Bose–Hubbard model on the edge-centred honeycomb lattice at filling 1

Each site of the infinite edge-centred honeycomb lattice (A sites at the corners of hexagons and B sites on their edges) holds any number of bosons, n = b†b. An A site (2/5 of all) has 3 neighbours, and a B site has 2 neighbours.
H = −Σ_⟨ij⟩ K_ij + Σ u_i, with K_ij = b_i†b_j + h.c. and u = 2n(n − 1).
Bound e, the lowest energy per site at mean density ⟨n⟩ = 1.

Bounds and percentage ranges are rounded outwards (lower ends down, upper ends up). Gaps and other percentages come from the printed numbers.

Anderson's bound writes H as a sum of overlapping cluster Hamiltonians h, each at least its lowest level. A chemical potential handles the density: replacing u by v = u − n shifts e by −1. Each h conserves N = Σ n, so small N can be diagonalized (levels at or near the minimum are rounded down, to certified floors). For the tail of large N, h is bounded by a sum of one-site floors, since ±K_ij ≤ n_i + n_j.
A bond, from A to B, has h = −K₁₂ + (1/3)v₁ + ½v₂. On |0, 2⟩, |1, 1⟩, |2, 0⟩ it is [1, −√2, 0; −√2, −5/6, −√2; 0, −√2, 2/3]. For N = 0…4 the lowest levels are 0, −1.42, −2.1696, −2.127, −1.314. For whole n the floor is (2/3)n² − 2n ≥ 2n − 6 on A and n² − 2.5n ≥ 2n − 5 on B, so h ≥ 2N − 11, which is at least −1 from N = 5 on. So e ≥ 1 + 1.2 × (−2.1696) ≥ −1.604.

For the star of bonds around an A site, let h be u + 0.12n at the centre, plus the mean of 1.5u + 0.18n − 3K over its 3 neighbours. For N = 0…6 the lowest levels are 0, −1.642, −2.595, −3.082, −3.08, −2.481, −1.316. For whole n the floor is 2n² − 4.88n ≥ 1.5n − 4.76 on the centre and n² − 1.94n ≥ 1.5n − 2.88 on each of 3 tips, so h ≥ 1.5N − 13.4, which is at least −2.9 from N = 7 on. The stars add up to H with u replaced by u + 0.12n, so e ≥ −0.12 + 0.4 × (−3.082) ≥ −1.353.

Trial states bound e from above. The best Gutzwiller product of one-site states that was found has probabilities P(0), P(1), … ≈ 0.198, 0.556, 0.221, 0.024, 0.001, <0.001, … with |⟨b⟩| = 0.96 on A, and 0.231, 0.598, 0.160, 0.011, <0.001, … with |⟨b⟩| = 0.88 on B. From its unrounded amplitudes, on-site energy 0.9439 and hopping −2.0457 give e ≤ −1.101. Products of clusters of 2 and 1 sites, holding 1/3 of the bonds, give −1.128. Those of 4 and 2 sites, holding 7/12 of the bonds, give −1.154.

In the table, a cluster's bonds first have equal weights within a class, each with its share of its ends. Then each u, n and bond gets its own weight. The chemical potential is optimized for every entry. Sectors up to the listed N (lower for a row's smaller clusters) are certified one by one, on symmetric states, which hold the lowest level by Perron–Frobenius. A double star is a bond and every bond that touches it. A ball of radius 2 has the sites within two steps of one, and their bonds. An asterisk means that the tail's floor is reached, so a higher N could do better. Gaps from the reweighted bounds to −1.154 are relative to T = 2.05, the size of the hopping energy in the cluster product.
clusters | sites | N ≤ | states in the largest sector | e ≥ (equal) | e ≥ (reweighted) | gap | seconds
bonds | 2 | 24 | 25 | −1.603 | −1.603 | 22% | 0.2
stars | 4, 3 | 10 | 67 | −1.383 | −1.353 | 9.7% | 0.5
double stars | 5 | 16 | 2685 | −1.327 | −1.306* | 7.4% | 2
balls of radius 2 | 7, 7 | 17 | 17739 | −1.296 | −1.266 | 5.5% | 12

Once averaged over the lattice's symmetries, a state has the same ⟨n⟩, ⟨u⟩ and ⟨K⟩ throughout each class, and reweighting exploits that. The optimum of the equally weighted balls of radius 2 has these uncertified averages (leaving out a cluster whose bonds' best weights are nearly 0, where any missing share lies):
part | averages | its best share of the class's u or K
α: 1 A site of degree 3 | ⟨n⟩ = 1.06, ⟨u⟩ = 1.03 | 0.82
β: 3 B sites of degree 2 | ⟨n⟩ = 0.95, ⟨u⟩ = 0.66 | 0.99
γ: 3 A sites of degree 1 | ⟨n⟩ = 1.04, ⟨u⟩ = 0.82 | 0.17
3 bonds α–β | ⟨K⟩ = 1.67 | 0.73
3 bonds β–γ | ⟨K⟩ = 1.76 | 0.26
After reweighting, ⟨u⟩ = 1.05 on A sites, ⟨u⟩ = 0.68 on B sites and ⟨K⟩ = 1.75 on bonds. Leaving the weights of n, of u or of the bonds unoptimized gives −1.274, −1.289 or −1.289. With all weights free, also making equivalent sites agree on every P(n) up to n = 4 adds nothing visible. Thus −1.266 ≤ e ≤ −1.154, and the Gutzwiller bound is too high by 2.5% to 8.1% of T.

With the hopping scaled by s, using reweighted double stars:
s | e ≥ | Gutzwiller e ≤ | its largest |⟨b⟩|
1/4 | −0.083 (limited by the tail) | 0.000 | 0
1/2 | −0.362 (limited by the tail) | −0.194 | 0.81
3/4 | −0.798 (limited by the tail) | −0.611 | 0.92
5/4 | −1.848 (limited by the tail) | −1.627 | 0.99
3/2 | −2.409 (limited by the tail) | −2.174 | 1.01
2 | −3.561 (limited by the tail) | −3.304 | 1.04
As e is concave in s, the true hopping energy at s = 1 is at least (−3.561 + 1.154)/1 = −2.407 and at most (−1.154 + 0.362)/0.5 = −1.584.